Bazley's bounds for two electrons on a sphere

Two electrons on the surface of a sphere in ℝ³ have H = −½(∇₁² + ∇₂²) + V, with V = 0.8/r along the chord r, for unit radius. For a radius of 0.8 bohr the energy is E/0.64 hartree. E is the lowest level of symmetry ³Pᵉ, whose states are functions of r times x₁y₂ − x₂y₁.

Bounds are rounded outwards (lower ones down, upper ones up); a tiny safety margin can shift even round values. Gaps and other percentages come from the printed numbers.

Write the state as f(r) times the free state with orbital momenta 1 and 1. On f, H = 2 + K + V, and means ⟨…⟩ have the weight r³(4 − r²) on [0, 2]. Here Krᵏ = ¼k(k + 6) rᵏ − k(k + 2) rᵏ⁻², so Kr² = −8 + 4r² and Kr⁴ = −24r² + 10r⁴. ⟨Krᵏ⟩ = 0 and ⟨r⟩ = 48/35 give ⟨r⁻¹⟩ = 4/5, ⟨r²⟩ = 2, ⟨r³⟩ = 64/21, ⟨r⁴⟩ = 24/5, ⟨r⁵⟩ = 256/33, ⟨r⁶⟩ = 64/5, ⟨r⁷⟩ = 3072/143, ⟨r⁸⟩ = 256/7 and ⟨r⁹⟩ = 4096/65.

K has eigenfunctions f₀ = 1, f₁ = 1 − (1/2)r² and f₂ = 1 − (5/4)r² + (5/16)r⁴, at 0, 4 and 10, and ⟨f₁²⟩ = ⟨1 − r² + (1/4)r⁴⟩ = 1 − 2 + 6/5 = 1/5 and ⟨f₂²⟩ = ⟨1 − (5/2)r² + (35/16)r⁴ − (25/32)r⁶ + (25/256)r⁸⟩ = 1 − 5 + 21/2 − 10 + 25/7 = 1/14. If P projects on the first n, Schwarz's inequality gives Bazley's V ≥ P(PV⁻¹P)⁻¹P. K plus this smaller operator is an n × n matrix with all other levels untouched, so its levels are lower bounds. V⁻¹ = r/0.8 needs
⟨f₀|r|f₀⟩ = ⟨r⟩ = 48/35
⟨f₀|r|f₁⟩ = ⟨r − (1/2)r³⟩ = 48/35 − 32/21 = −16/105
⟨f₁|r|f₁⟩ = ⟨r − r³ + (1/4)r⁵⟩ = 48/35 − 64/21 + 64/33 = 304/1155
⟨f₀|r|f₂⟩ = ⟨r − (5/4)r³ + (5/16)r⁵⟩ = 48/35 − 80/21 + 80/33 = −16/1155
⟨f₁|r|f₂⟩ = ⟨r − (7/4)r³ + (15/16)r⁵ − (5/32)r⁷⟩ = 48/35 − 16/3 + 80/11 − 480/143 = −688/15015
⟨f₂|r|f₂⟩ = ⟨r − (5/2)r³ + (35/16)r⁵ − (25/32)r⁷ + (25/256)r⁹⟩ = 48/35 − 160/21 + 560/33 − 2400/143 + 80/13 = 464/5005.
Normalized, V⁻¹ ≈ [[1.714, −0.4259, −0.06479], [−0.4259, 1.645, −0.4792], [−0.06479, −0.4792, 1.622]], which is inverted before rounding.
n = 1 gives the level 0.8/(48/35) ≈ 0.583 < 4, so E − 2 ≥ 0.583.
For n = 2, inverting and adding K gives [[0.623, 0.161], [0.161, 4.650]], with lowest eigenvalue 2.6365 − √(2.0135² + 0.161²) ≈ 0.617 < 10, so E − 2 ≥ 0.616.
For n = 3, inverting and adding K gives [[0.633, 0.187, 0.081], [0.187, 4.721, 0.220], [0.081, 0.220, 10.685]], with lowest eigenvalue 0.624 < 18, so E − 2 ≥ 0.623.

From above, ⟨1/r − (1/2)r⟩ = 4/5 − 24/35 = 4/35 and ⟨1/r − r + (1/4)r³⟩ = 4/5 − 48/35 + 16/21 = 4/21 give the Ritz matrix [[0.640, 0.204], [0.204, 4.762]], with lowest eigenvalue 2.701 − √(2.061² + 0.204²) ≈ 0.630. Here are the bounds on E − 2, with gaps relative to V's shift of this level, about 0.629.
n | lower | upper | gap
1 | 0.583 | 0.641 | 9.2%
2 | 0.616 | 0.630 | 2.2%
4 | 0.6261 | 0.6288 | 0.43%
8 | 0.62816 | 0.62859 | 0.068%
16 | 0.628510 | 0.628572 | 0.0099%
32 | 0.6285627 | 0.6285712 | 0.0014%
The last step divides the gap by 0.0099/0.0014 ≈ 7.1 ≈ 2^2.8, and 99% of the rest is the lower bound's, measured from the middle of the final enclosure. Even functions miss the cusp f′(0)/f(0) = 4/15. Inner projections and Rayleigh–Ritz on 6 powers of r, odd ones included (20 ms), give 0.62857109925 ≤ E − 2 ≤ 0.62857110014. Altogether 2.62857109925 ≤ E ≤ 2.62857110014.